Onsager's bound for 8 line charges in an anisotropic harmonic trap

8 classical line charges (or point vortices) move in a plane, each of charge q = 1. A pair at distance r has the energy −qq′ ln r, and the trap gives each particle (x² + 6y²)/2. Enclose the lowest energy E₀.

Bounds are rounded outwards (lower ones down, upper ones up). Gaps come from the printed bounds.

Onsager's idea is to smear each charge over a disc of radius a. By Newton's theorem that can only lower the repulsions, and it adds the self-energy q²(1/8 − ½ ln a). The result is a charged fluid, whose energy is convex in its density, so it can't lie below the fluid's equilibrium.

The fluid. A uniform ellipse with charge Q = 8 and semi-axes X, Y has the inner field 2Q(x/X, y/Y)/(X + Y). To cancel the trap it needs X(X + Y) = 16 and Y(X + Y) = 8/3. So (X + Y)² = 56/3, X = 3.7033 and Y = 0.6172. Its energy is Q²[3/8 − ½ ln((X + Y)/2)] = 64[3/8 − ¼ ln(14/3)] = −0.647.

Smearing also raises a particle's trap energy by (7/8)qa². The two costs are least at a² = (2/7)q, when the disc has the fluid's density, and then total q²(3/8 − ½ ln a). So a = 0.5345, and with the unrounded a each particle costs 0.68819. Subtracting 5.506 gives E₀ ≥ −6.153.

The best of 300 numerical descents gives −6.153 ≤ E₀ ≤ −5.978. Smearing adds 0.5714 to each of its second moments Σqx², which the table compares with the fluid's.
axis | fluid's edge | farthest particle | fluid's moment | crystal's | smeared crystal's
x | 3.70 | 2.90 | 27.43 | 26.97 | 27.54
y | 0.62 | 0.25 | 0.7619 | 0.1724 | 0.7438

Overlapping discs account for 12.1% of the gap (uncertified, from unrounded values): 7 pairs within 1.07, the closest at 0.85. The rest is the smeared crystal's energy above the fluid's. Relative to Σq² = 8, the gap is 2.2%. Other shapes, each at its best size, do no better:
smearing | lower bound | gap
hollow rings | −6.539 | 7.0%
Gaussian clouds | −6.308 | 4.1%